Closing an energy window from both sides: 5 electrons in 8 orbitals of Al₃²⁺ as a straight chain with spacing 2.40 Å

Al₃²⁺, as a straight chain with spacing 2.40 Å. It lies along z. We keep 5 electrons in 8 localized ROHF/def2-SVP orbitals of the doublet, and freeze the other 32. Filled in the mean field: 1 = σ(Al1–Al2), 2 = σ(Al2–Al3). Half filled: 3 = πx(Al1–Al2–Al3). Empty: 4 = py(Al1), 5 = py(Al3), 6 = πx*(Al1–Al2), 7 = σ*(Al1–Al2), 8 = σ*(Al2–Al3).

H = Σ h_pq E_pq + ½ Σ (pq|rs)(E_pq E_rs − δ_qr E_ps), where E_pq = a_p†a_q + b_p†b_q, and a and b annihilate up and down electrons. Our bounds are for this finite model, defined by these rounded integrals, with h_pq = h_qp, (pq|rs) = (qp|rs) = (rs|pq) and all others zero. Repulsion integrals under 4 were replaced by their mean field. All energies are in millihartree.
h11 = −1604, h22 = −1604, h33 = −1414, h44 = −1269, h55 = −1269, h66 = −1251, h77 = −1202, h88 = −1202, h12 = 73, h17 = −88, h18 = −14, h27 = 14, h28 = 88, h36 = 6, h45 = 12, h78 = 10
(11|11) = 349, (11|22) = 138, (11|33) = 211, (11|44) = 314, (11|55) = 117, (11|66) = 299, (11|77) = 308, (11|88) = 129, (22|22) = 349, (22|33) = 211, (22|44) = 117, (22|55) = 314, (22|66) = 132, (22|77) = 129, (22|88) = 308, (33|33) = 270, (33|44) = 181, (33|55) = 181, (33|66) = 203, (33|77) = 191, (33|88) = 191, (44|44) = 320, (44|55) = 102, (44|66) = 269, (44|77) = 277, (44|88) = 111, (55|55) = 320, (55|66) = 113, (55|77) = 111, (55|88) = 277, (66|66) = 290, (66|77) = 267, (66|88) = 123, (77|77) = 306, (77|88) = 122, (88|88) = 306
(12|12) = 8, (13|13) = 13, (14|14) = 63, (16|16) = 54, (17|17) = 55, (18|18) = 9, (23|23) = 13, (25|25) = 63, (27|27) = 9, (28|28) = 55, (36|36) = 34, (37|37) = 7, (38|38) = 7, (46|46) = 16, (47|47) = 16, (58|58) = 16, (67|67) = 16, (78|78) = 8
(11|12) = −6, (11|17) = 18, (11|18) = −28, (11|27) = −27, (11|28) = −20, (11|36) = 42, (11|78) = −6, (22|12) = −6, (22|17) = 20, (22|18) = 27, (22|27) = 28, (22|28) = −18, (22|36) = −34, (22|78) = −6, (33|12) = −20, (33|17) = 32, (33|28) = −32, (33|36) = −30, (33|78) = −24, (44|17) = 5, (44|18) = −29, (44|27) = −25, (44|28) = −17, (44|36) = 40, (55|17) = 17, (55|18) = 25, (55|27) = 29, (55|28) = −5, (55|36) = −28, (66|17) = 5, (66|18) = −25, (66|27) = −22, (66|28) = −20, (66|36) = 37, (66|78) = −5, (77|17) = −12, (77|18) = −26, (77|27) = −28, (77|28) = −18, (77|36) = 31, (88|17) = 18, (88|18) = 28, (88|27) = 26, (88|28) = 12, (88|36) = −30
(12|17) = −13, (12|28) = 13, (12|36) = 6, (12|78) = 7, (13|16) = 22, (13|37) = 4, (13|67) = 4, (13|68) = −4, (14|48) = −10, (16|26) = 4, (16|37) = 4, (16|68) = −10, (17|18) = 4, (17|27) = 5, (17|78) = −11, (18|27) = 8, (18|28) = 5, (18|36) = −10, (23|38) = −4, (25|57) = 10, (27|28) = 4, (27|36) = −9, (28|36) = 7, (28|78) = 11, (34|46) = 6, (36|78) = 8, (37|38) = −4

We want a narrow window on the energy E of the lowest doublet. Is the lower bound or the trial state more at fault? The variational 2-RDM (two-electron reduced density matrix) lower bound, or bootstrap, is a semidefinite program. Its unknowns are the one- and two-body moments (expectation values), and it minimizes ⟨H⟩ under conditions that the true state meets. The moments that it finds, the minimizer, need not be those of any state. They can be taken real, and averaged over spin rotations and the changes of orbitals' signs that leave H unchanged. For an open shell, averaging over rotations makes the program smaller but the bound weaker. We start with the sum rules ⟨N⟩ = 5, ⟨E_pq N⟩ = 5⟨E_pq⟩ and ⟨S²⟩ = ¾, and with ⟨O†O⟩ ≥ 0 for every O that removes two electrons (the P condition), adds two (Q) or moves one (G). At each step we try further conditions, going on to larger ones, up to a limit, if none gains much. We shortlist them by their results, and from that list keep the cheapest that gains at least two thirds as much as the best. We then try some larger trial states, and take the smallest that would gain more than that condition did. As if full CI were out of reach, we allow at most 856 coefficients.

For orbital 1, say, α1 = a1†a1, β1 = b1†b1, α1′ = 1 − α1, n1 = E11, m1 = 2 − n1, q1 = n1 − 1, S1 is its spin, and z1, s1 and d1 project on zero, single and double occupation. A configuration lists the number of electrons in each orbital. The upper bound comes from a cheap configuration-interaction (CI) trial state, here CI in the configurations 22100000, 02120000, 20102000, 02100200, 02100020, 20100002, 02200100 and 12000101, at −5805.905. Its main configurations, with their weights rounded down, are 22100000 95.6%, 20102000 1.1%, 02120000 1.1%, 02100200 0.69%, 20100002 0.52%, 02100020 0.50%. We start from the minimizer's likeliest configuration, and add others, now and later, in order of their gains in perturbation theory. Numbers are computed in floating point unless they are called proved. Proved bounds are rounded outwards. Unproved energies and gains can be off by 1 in their last digit, as we round them so that they add up. Working uses the printed numbers, an expectation value given without working uses the unrounded moments, and a 0 may be a small number rounded.

Step 1. P, Q and G give −5812.708, which leaves a gap of 6.803. We show a few of the moments, rounded, in units of 10⁻⁴. We mostly pick ones that differ a lot from the trial state's, or that a test below depends on.
moment | meaning | trial state | minimizer
s3 | πx(Al1–Al2–Al3) singly occupied | 9974 | 9787
z1 | σ(Al1–Al2) empty | 251 | 315
m1m2 | holes in σ(Al1–Al2) times holes in σ(Al2–Al3) | 0 | 390
S1·S3 | spin correlation of σ(Al1–Al2) and πx(Al1–Al2–Al3) | 0 | 103
S3·S6 | spin correlation of πx(Al1–Al2–Al3) and πx*(Al1–Al2) | 0 | −74
E71² | a pair from σ(Al1–Al2) to σ*(Al1–Al2) | −1386 | −1735
E82² | a pair from σ(Al2–Al3) to σ*(Al2–Al3) | −1421 | −1752
Against the trial state, the minimizer changes the terms of H that move no electrons by +11.19. Among the others, it saves most on moving a pair from σ(Al1–Al2) to σ*(Al1–Al2) (−1.92), then a pair from σ(Al2–Al3) to σ*(Al2–Al3) (−1.82), then an electron from πx(Al1–Al2–Al3) to πx*(Al1–Al2) (−1.64).

Erdahl's T1 condition is ⟨O†O + OO†⟩ ≥ 0 for any sum O of products of three annihilators. The three-body terms cancel. T2 is like T1, but for products of a creator followed by two annihilators. The negative eigenvalues of the whole T1 matrix, over spin orbitals, add up to −1145 in those units, with most weight on products of the orbitals 235 (13%), 134 (7%), 136 (7%) and 227 (6%). Those of T2 add up to −9496, led by 1†13 (3%), 2†23 (3%), 6†36 (2%) and 5†27 (2%).

To find the numbered tests, we scan thousands of simple inequalities at the minimizer, and pick a few that it breaks, favouring short ones with a large estimated gain.

(1) W = S1·S2 − S1·S3 vanishes unless σ(Al1–Al2) has an unpaired electron. If only orbital 2 has one too, W ≥ −¾, and if only 3 has, W ≥ −¼. If both have, W is 0 in the quartet and ±½√3 in the doublets. So, rounding down, W ≥ −⅞ s1.
⟨⅞ s1 + S1·S2 − S1·S3⟩ = ⅞(14) + (−4) − 103 ≈ −95, which is impossible. The trial state gives 6.7.

(2) X = α1′ + α2′ + α3 − β1′ − β2′ takes integer values, so X(X − 1) ≥ 0.
⟨½X(X − 1)⟩ = ⟨β1′ + β2′ − α1′β1′ + α1′α2′ − β1′α2′ − α1′β2′ + β1′β2′ + α1′α3 − β1′α3 − α2′β2′ + α2′α3 − β2′α3⟩ = 322 + 235 − 315 + 96 − 99 − 99 + 96 + 104 − 173 − 229 + 75 − 124 = −111, which is impossible. The trial state gives 3.8.

T2′ extends T2 by letting each of its two squares add its own single annihilators, on any of the same orbitals, to O. Braces limit O to some orbitals. Three sets in braces give the orbitals for each of O's three factors. Doublet or quartet limits O to that spin.
A condition's cost is its number of Lagrange multipliers: one for an equation or inequality, and r(r + 1)/2 for each spin block with r rows, which makes 6304 for P, Q and G. Its least eigenvalue is that of its matrix at the current minimizer, in the moments' units, with a row for each distinct product of operators. Its gain is the rise in the bound when we add it and solve again.
To search for good orbitals for a type of condition, we estimate the gains of many choices, solve with up to three of the most promising, and list the best. Other candidates may just take the orbitals of a numbered test. In all we solve with 10 conditions, and list 7.
condition | cost | least eigenvalue | gain
(2) alone | 1 | – | 0.315
(1) alone | 1 | – | 0.140
quartet T2 on {4,6,7,8}†{3,6,7}{4,6,7} | 300 | −46 | 0.184
(1) for every choice of orbitals | 336 | – | 0.348
T2 on {1,2,3} | 423 | −138 | 0.362
T2′ on {1,2,3} | 606 | −139 | 0.366
quartet T1 on {1,2,4,5,6,7,8} | 630 | −3.1 | 0.009
We keep (2) alone, and the gap falls to 6.488.

We can also lower the upper bound. The trial state has 9 coefficients, one for each spin-adapted configuration, and we try some with more.
trial state | coefficients | fall in energy
the same CI with 11100011 and 21000110 added | 16 | 0.606
the same CI with 11100011, 21000110, 11100200, 00122000, 11100002, 11100020, 21100001 and 00102200 added | 26 | 1.492
CI with a fixed number of electrons in each group of orbitals (2 in {1,4}, 2 in {2,5}, 1 in {3,6}, 0 in {7}, 0 in {8}) | 34 | −13.020
multireference CISD (up to two electrons moved from 22100000 or 20102000) | 336 | 2.405
We move to the same CI with 11100011 and 21000110 added, at −5806.511, and the gap falls to 5.882.

Step 2.
moment | meaning | trial state | minimizer
d5 | py(Al3) doubly occupied | 119 | 145
s3 | πx(Al1–Al2–Al3) singly occupied | 9972 | 9802
m1m2 | holes in σ(Al1–Al2) times holes in σ(Al2–Al3) | 7 | 396
S3·S5 | spin correlation of πx(Al1–Al2–Al3) and py(Al3) | 0 | 34
E71² | a pair from σ(Al1–Al2) to σ*(Al1–Al2) | −1390 | −1703

The negative eigenvalues of T1 add up to −944, led by 235 (9%), 227 (8%), 127 (8%) and 118 (7%). Those of T2 add up to −9059, led by 5†27 (2%), 2†23 (2%), 1†12 (2%) and 2†12 (2%).

(3) The spin of πx(Al1–Al2–Al3) can couple to py(Al3) only while that holds one electron, and S3·S5 is −¾ in a singlet and ¼ in a triplet. So S3·S5 ≤ ¼ s5.
⟨¼ s5 − S3·S5⟩ = ¼(7) − 34 ≈ −32, which is impossible. The trial state gives 0.

(4) X = β3 + α4 + α5 − β4 − β5 takes integer values, so X(X − 1) ≥ 0.
⟨½X(X − 1)⟩ = ⟨β4 + β5 + β3α4 − β3β4 + β3α5 − β3β5 − α4β4 + α4α5 − β4α5 − α4β5 + β4β5 − α5β5⟩ = 136 + 148 + 37 − 58 + 22 − 45 − 134 + 1 − 1 − 1 + 1 − 145 = −39, which is impossible. The trial state gives 0.

We can ask that a few orbitals have a positive reduced density matrix, with only the electron numbers and spins that the other orbitals can complete. Its higher moments are new unknowns, shared with any other condition on those orbitals. A density matrix has a row for each allowed state. Higher moments are chosen to make the least eigenvalue as large as possible, even where kept conditions share them.
We solve with 12 conditions, and list 9.
condition | cost | least eigenvalue | gain
density matrix of {3,5} | 15 | −16 | 0.025
(3) for every choice of orbitals | 56 | – | 0.085
density matrix of {3,4,5} | 104 | −4.0 | 0.062
(4) for every choice of orbitals | 168 | – | 0.034
T2′ on {1,2,3} | 606 | −117 | 0.051
T2′ on {2,3,5} | 606 | −52 | 0.126
T1 on {1,2,5,7,8} | 875 | −48 | 0.348
quartet T2 on {1,2,3,7,8}†{1,3,6,8}{2,3,6,8} | 1275 | −25 | 0.313
quartet T1 | 1596 | −3.0 | 0.008
We keep T1 on {1,2,5,7,8}, and the gap falls to 5.534.

trial state | coefficients | fall in energy
the same CI with 11100002, 00122000, 11100020, 11100200, 00102200, 20100011, 21100001 and 12100010 added | 30 | 1.103
CISD (up to two electrons moved from 22100000) | 208 | 1.366
multireference CISD (up to two electrons moved from 22100000 or 20102000) | 336 | 1.799
multireference CISD (up to two electrons moved from 22100000, 20102000 or 02120000) | 459 | 1.915
We move to the same CI with 11100002, 00122000, 11100020, 11100200, 00102200, 20100011, 21100001 and 12100010 added, at −5807.614, and the gap falls to 4.431.

Step 3.
moment | meaning | trial state | minimizer
d6 | πx*(Al1–Al2) doubly occupied | 76 | 115
s3 | πx(Al1–Al2–Al3) singly occupied | 9972 | 9812
m1m2 | holes in σ(Al1–Al2) times holes in σ(Al2–Al3) | 24 | 377
S3·S5 | spin correlation of πx(Al1–Al2–Al3) and py(Al3) | 0 | 47
E63 | an electron from πx(Al1–Al2–Al3) to πx*(Al1–Al2) | 37 | 155
Against the trial state, the minimizer changes the terms of H that move no electrons by +8.13. Among the others, it saves most on moving an electron from πx(Al1–Al2–Al3) to πx*(Al1–Al2) (−1.64), then a pair from σ(Al2–Al3) to σ*(Al2–Al3) (−1.35), then a pair from σ(Al1–Al2) to σ*(Al1–Al2) (−1.31).

The negative eigenvalues of T1 add up to −402, led by 235 (22%), 118 (15%), 116 (11%) and 117 (8%). Those of T2 add up to −7022, led by 2†23 (3%), 6†16 (2%), 6†36 (2%) and 1†13 (2%).

(5) Let T = S3 + S6, the spin of πx(Al1–Al2–Al3) and πx*(Al1–Al2), and R = S − T. They must couple to spin ½, so T·S = ½(S² + T² − R²) is 0 if T² = 0, and otherwise has these ranges: T² = ¾, −¼ to ¾; T² = 2, −½ to 1. So T² − T·S ≥ 0.
⟨T·R⟩ = ⟨S1·S3 + S2·S3 + S3·S4 + S3·S5 + S3·S7 + S3·S8 + S1·S6 + S2·S6 + S4·S6 + S5·S6 + S6·S7 + S6·S8⟩ = −24 + 44 + 31 + 47 + (−22) + 5 + 4 + (−1) + 3 + 1 + 7 + (−2) = 93
With T·S = T² + T·R, ⟨T² − T·S⟩ = ⟨−T·R⟩ = −93, which is impossible. The trial state gives 5.1.

(6) X = β3 + α5 + β6 − β5 − α6 takes integer values, so X(X − 1) ≥ 0.
⟨½X(X − 1)⟩ = ⟨β5 + α6 + β3α5 − β3β5 − β3α6 + β3β6 − α5β5 − α5α6 + β5α6 + α5β6 − β5β6 − α6β6⟩ = 144 + 127 + 33 − 64 − 45 + 13 − 141 − 17 + 16 + 16 − 17 − 115 = −50, which is impossible. The trial state gives 14.1. Mixing in 50/64.1 ≈ 78% of the trial state would repair it, so alone it can close at most that much of the gap.

We solve with 13 conditions, and list 9.
condition | cost | least eigenvalue | gain
(5) alone | 1 | – | 0.113
(6) alone | 1 | – | 0.039
(5) for every choice of orbitals | 28 | – | 0.173
density matrix of {2,3,5} | 104 | −5.7 | 0.124
T1 on {2,3,5,8} | 220 | −34 | 0.028
(6) for every choice of orbitals | 336 | – | 0.053
quartet T2 on {1,6,7}†{1,6,7,8}{3,6,7,8} | 465 | −29 | 0.137
T2′ on {2,3,5} | 606 | −61 | 0.097
quartet T2 on {1,2,3,7,8}†{1,3,6,8}{2,3,6,8} | 1275 | −25 | 0.214
We keep (5) for every choice of orbitals, and the gap falls to 4.258.

trial state | coefficients | fall in energy
the same CI with 02100011, 21000101, 00120002 and 00102020 added | 36 | 0.391
the same CI with 02100011, 21000101, 00120002, 00102020, 11102000, 11120000, 20100020 and 00100202 added | 42 | 0.634
multireference CISD (up to two electrons moved from 22100000 or 20102000) | 336 | 0.696
CI with at most three singly occupied orbitals | 728 | 0.481
We move to the same CI with 02100011, 21000101, 00120002 and 00102020 added, at −5808.005, and the gap falls to 3.867.

Step 4.
moment | meaning | trial state | minimizer
q3 | excess electrons in πx(Al1–Al2–Al3) | 8 | −112
m1m2 | holes in σ(Al1–Al2) times holes in σ(Al2–Al3) | 30 | 399
m2q3 | holes in σ(Al2–Al3) times excess electrons in πx(Al1–Al2–Al3) | −4 | −130
E32² | a pair from σ(Al2–Al3) to πx(Al1–Al2–Al3) | 0 | −71
E82² | a pair from σ(Al2–Al3) to σ*(Al2–Al3) | −1493 | −1708

The negative eigenvalues of T1 add up to −446, led by 118 (13%), 226 (12%), 116 (9%) and 235 (9%). Those of T2 add up to −7381, led by 6†18 (2%), 8†35 (2%), 1†13 (2%) and 2†23 (2%).

(7) An orbital that is empty or doubly occupied acts as a spin ½ (Anderson's pseudospin), which adding a pair flips. W = ¼[(n2 − 1)(n3 − 1) − (E23² + E32²)] is a product of the pseudospins of σ(Al2–Al3) and πx(Al1–Al2–Al3). It is ¼ or −¾ if neither is singly occupied, and otherwise 0. So W ≤ ¼(1 − s3).
⟨¼(1 − s3) − W⟩ = ⟨¼ − ¼ q3 − ¼ s3 + ¼ m2q3 + ½ E32²⟩ = 2500 − ¼(−112) − ¼(9877) + ¼(−130) + ½(−71) = −9.25, which is impossible. The trial state gives 4.3. So alone it can close at most 9.25/13.55 ≈ 68% of the gap.

We solve with 10 conditions, and list 7.
condition | cost | least eigenvalue | gain
(7) alone | 1 | – | 0.004
density matrix of {2,3} | 15 | −6.5 | 0.048
density matrix of {1,3,6} | 104 | −2.7 | 0.208
quartet T2 on {1,2,3,7,8}†{1,3,6,8}{2,3,6,8} | 1275 | −19 | 0.225
quartet T1 | 1596 | 1.9 | 0.000
T2 on {1,2,7,8} | 2380 | −25 | 0.251
T1 on {1,2,3,4,6,7} | 2695 | −21 | 0.309
We keep the density matrix of {1,3,6}, and the gap falls to 3.659.

trial state | coefficients | fall in energy
the same CI with 11102000 and 11120000 added | 40 | 0.136
the same CI with 11102000, 11120000, 20100020 and 02100002 added | 42 | 0.245
multireference CISD (up to two electrons moved from 22100000, 20102000 or 02120000) | 459 | 0.421
CISDT (up to three electrons moved from 22100000) | 608 | −0.046
We move to the same CI with 11102000, 11120000, 20100020 and 02100002 added, at −5808.250, and the gap falls to 3.414.

Step 5.
moment | meaning | trial state | minimizer
z2 | σ(Al2–Al3) empty | 190 | 224
m1m2 | holes in σ(Al1–Al2) times holes in σ(Al2–Al3) | 32 | 411
m2n6 | holes in σ(Al2–Al3) times electrons in πx*(Al1–Al2) | 12 | 266
S2·S3 | spin correlation of σ(Al2–Al3) and πx(Al1–Al2–Al3) | 0 | 13
E82² | a pair from σ(Al2–Al3) to σ*(Al2–Al3) | −1488 | −1687
Against the trial state, the minimizer changes the terms of H that move no electrons by +5.17. Among the others, it saves most on moving a pair from σ(Al2–Al3) to σ*(Al2–Al3) (−1.09), then a pair from σ(Al1–Al2) to σ*(Al1–Al2) (−1.04), then two electrons from σ(Al1–Al2) and πx(Al1–Al2–Al3) to πx*(Al1–Al2) and σ*(Al2–Al3) (−0.87).

The negative eigenvalues of T1 add up to −450, led by 118 (13%), 235 (12%), 226 (11%) and 116 (8%). Those of T2 add up to −6882, led by 1†13 (2%), 2†23 (2%), 5†25 (2%) and 2†28 (2%).

(8) The spin of πx(Al1–Al2–Al3) can couple to σ(Al2–Al3) only while that holds one electron. So S2·S3 ≤ ¼ s2.
⟨¼ s2 − S2·S3⟩ = ¼(21) − 13 = −7.75, which is impossible. The trial state gives 6.2.

We solve with 10 conditions, and list 7.
condition | cost | least eigenvalue | gain
density matrix of {2,3} | 15 | −5.5 | 0.031
(8) for every choice of orbitals | 56 | – | 0.028
T2 on {2,3,8} | 423 | −31 | 0.099
density matrix of {1,2,7,8} | 847 | −1.1 | 0.863
T1 on {1,2,3,4,6,7} | 2695 | −18 | 0.242
quartet T2 on {1,2,6,7,8}†{1,3,6,7,8}{2,3,6,7,8} | 2850 | −21 | 0.392
T2′ on {1,2,7,8} | 2928 | −34 | 0.345
We keep the density matrix of {1,2,7,8}, and the gap falls to 2.551.

trial state | coefficients | fall in energy
the same CI with 00100202 and 12000110 added | 45 | 0.102
the same CI with 00100202, 12000110, 00100022 and 00202100 added | 47 | 0.176
the same CI with 00100202, 12000110, 00100022, 00202100, 00200102, 01102010, 10120001 and 10002101 added | 54 | 0.223
CI with at most one singly occupied orbital | 168 | −2.008
The condition gained more, so the trial state stays.

We stop here, at our limit of five steps.

These five additions cost 1855. Leaving out each addition in turn would lose 0.000, 0.120, 0.094, 0.197 and 0.863. So (2) could now be dropped. For comparison, with the last trial state, P, Q and G would leave 3.327 with all of T1 at a cost of 15792, or 0.462 with all of T2′ at a cost of 164856.

For the member of the multiplet with Sz = S, which S₊ annihilates, instead of the average over rotations, P, Q and G alone would cost 18200 and leave an energy gap of 2.566.

For the conditions that we kept, the Lagrange multipliers write H as a constant plus terms with nonnegative expectation values (a sum-of-squares certificate, too long to print). Rounding them and the trial state, checking in exact arithmetic and rounding the result outwards proves −5810.801 ≤ E ≤ −5808.249.
Evaluating the certificate in the trial state shows where the remaining gap is, rounded so as to add up: 0.340 in P, 0.363 in Q, 1.368 in G, 0.085 in T1 on {1,2,5,7,8}, 0.080 in (5) for every choice of orbitals, 0.050 in the density matrix of {1,3,6} and 0.265 in the density matrix of {1,2,7,8}. The other condition has under 0.001. Full CI, which is affordable here, gives −5808.597, so 0.347 of the gap is the trial state's own error.